Zero-point energy of singlet HPbF with the exact kinetic energy

In singlet HPbF, let ρ₁ and ρ₂ be the vectors from the central Pb to H and F, in units of 1.869 and 2.069 Å, and θ the angle between them. Put uᵢ = 1/|ρᵢ|, zᵢ = 1 − uᵢ and d = cos θ + 0.062. With the commonest isotopes and the centre of mass removed, in cm⁻¹,

H = −4.788∇₁² − 0.2073∇₂² − (0.1523∇₁ + 0.1376∇₂)² + V₁ + V₂ + (4.788u₁² + 0.2073u₂²)(2990d² + 740d³) + W,
V₁ = 127000z₁² − 35000z₁³ + 10000z₁⁶,
V₂ = 286000z₂² − 478000z₂³ + 40000000z₂⁶,
W = 10000z₁z₂ + 7900z₁u₁d − 1100z₂u₁d.

The potential was fitted to B3LYP/def2-TZVPP gradients near equilibrium, except for the sixth powers, which were added to keep each Vᵢ above most of its quadratic term. The rounded numbers define H. Bound the lowest of its levels E₀ ≤ E₁ ≤ … with zero angular momentum. All claims are about this model, not about experiment.

Bounds, including any figure marked "at least", are rounded outwards (lower ones down, upper ones up), and the coefficients of inequalities in the safe direction. Gaps and percentages come from the printed bounds.

Three steps lead to a solvable operator below H. The term with the sum of gradients is the central Pb atom's kinetic energy, which is nonnegative and is dropped. By Sturm's theorem V₁ ≥ 101000z₁² and V₂ ≥ 234000z₂². And completing squares, 10000z₁z₂ ≥ −1850z₁² − 13600z₂², 7900z₁u₁d ≥ −9320z₁² − 350·4.788u₁²d² and −1100z₂u₁d ≥ −181z₂² − 350·4.788u₁²d²; the bend on the other bond is lowered by the same 700d², to match.

At zero angular momentum ψ depends only on the lengths ρᵢ and on c = cos θ, and on ρ₁ρ₂ψ each −∇ᵢ² acts as −∂²/∂ρᵢ² + uᵢ²L², with L² = −∂_c(1 − c²)∂_c. What is left therefore separates, since both bonds see the same angular operator L² + 2290d² + 740d³. Its lowest levels λ are at least 46.92 and 140.96, as found in Legendre polynomials with the potential among high degrees replaced by its minimum.

Each bond is then a Kratzer problem k(−∂²/∂ρ² + λu²) + Dz², with levels D(1 − g/n²) for g = D/k and n = v + ½ + √(g + λ + ¼), v = 0, 1, …. For Pb–H, k = 4.788 and D = 101000 − 1850 − 9320 = 89830, so g ≈ 18761.5 and the lowest has n − √g ≈ 0.672080 and an energy of at least 875.08. For Pb–F, k = 0.2073 and D = 234000 − 13600 − 181 = 220219, so g ≈ 1062320 and the lowest has n − √g ≈ 0.522882 and an energy of at least 223.27. Adding the two bonds' energies at the same λ, for quanta (v₁, v₂, angular), gives E₀ ≥ 1098.35 from (0, 0, 0), E₁ ≥ 1524.4 from (0, 1, 0), E₂ ≥ 1558.76 from (0, 0, 1) and E₃ ≥ 1949.22 from (0, 2, 0) (100 ms).

That bound on E₀ is 199 under the best upper bound below, or 15% of E₀. In the best trial state below (uncertified), the central atom's kinetic energy accounts for 14 of it, the lowered stretching curves for 101 and the cross terms for 71; the other 13 is gained by relaxing the state.

Now take ρ₁^162.5 exp(−162ρ₁) ρ₂^1125.3 exp(−1124ρ₂) (1 − cos θ)^29(1 + cos θ)^25 times a polynomial in ρ₁, ρ₂ and cos θ. All integrals are rational multiples of its norm (4.3 s). The Ritz energy ε is an upper bound, and with E₁ ≥ 1524.4 and the variance σ², Temple's lower bound is ε − σ²/(1524.4 − ε), provided that the denominator is positive.

degree | functions | ε | σ² | Temple's bound | gap/E₀
0 | 1 | 1299 | 2756 | 1286 | 1.0%
2 | 10 | 1297.6 | 512.4 | 1295.3 | 0.18%
4 | 35 | 1297.337 | 6.530 | 1297.307 | 0.0023%
6 | 84 | 1297.3349 | 0.5888 | 1297.3322 | 0.00021%
8 | 165 | 1297.33466 | 0.05215 | 1297.33442 | 1.8×10⁻⁵%
10 | 286 | 1297.33465 | 0.006419 | 1297.33461 | 3.1×10⁻⁶%

So 1297.33461 ≤ E₀ ≤ 1297.33465 for singlet HPbF. The harmonic frequencies of this H are 1564.6, 545.1 and 508.3, and half their sum, 1309, is too high by at least 11. The best state has ⟨z₁⟩ = 0.00951, ⟨z₂⟩ = 0.00187 and ⟨d⟩ = −0.0061, uncertified.

Gaps and ratios use the printed bounds unless stated. Intermediate decimals and uncertified values are each rounded from full precision. The final lower bound is the row of degree 10.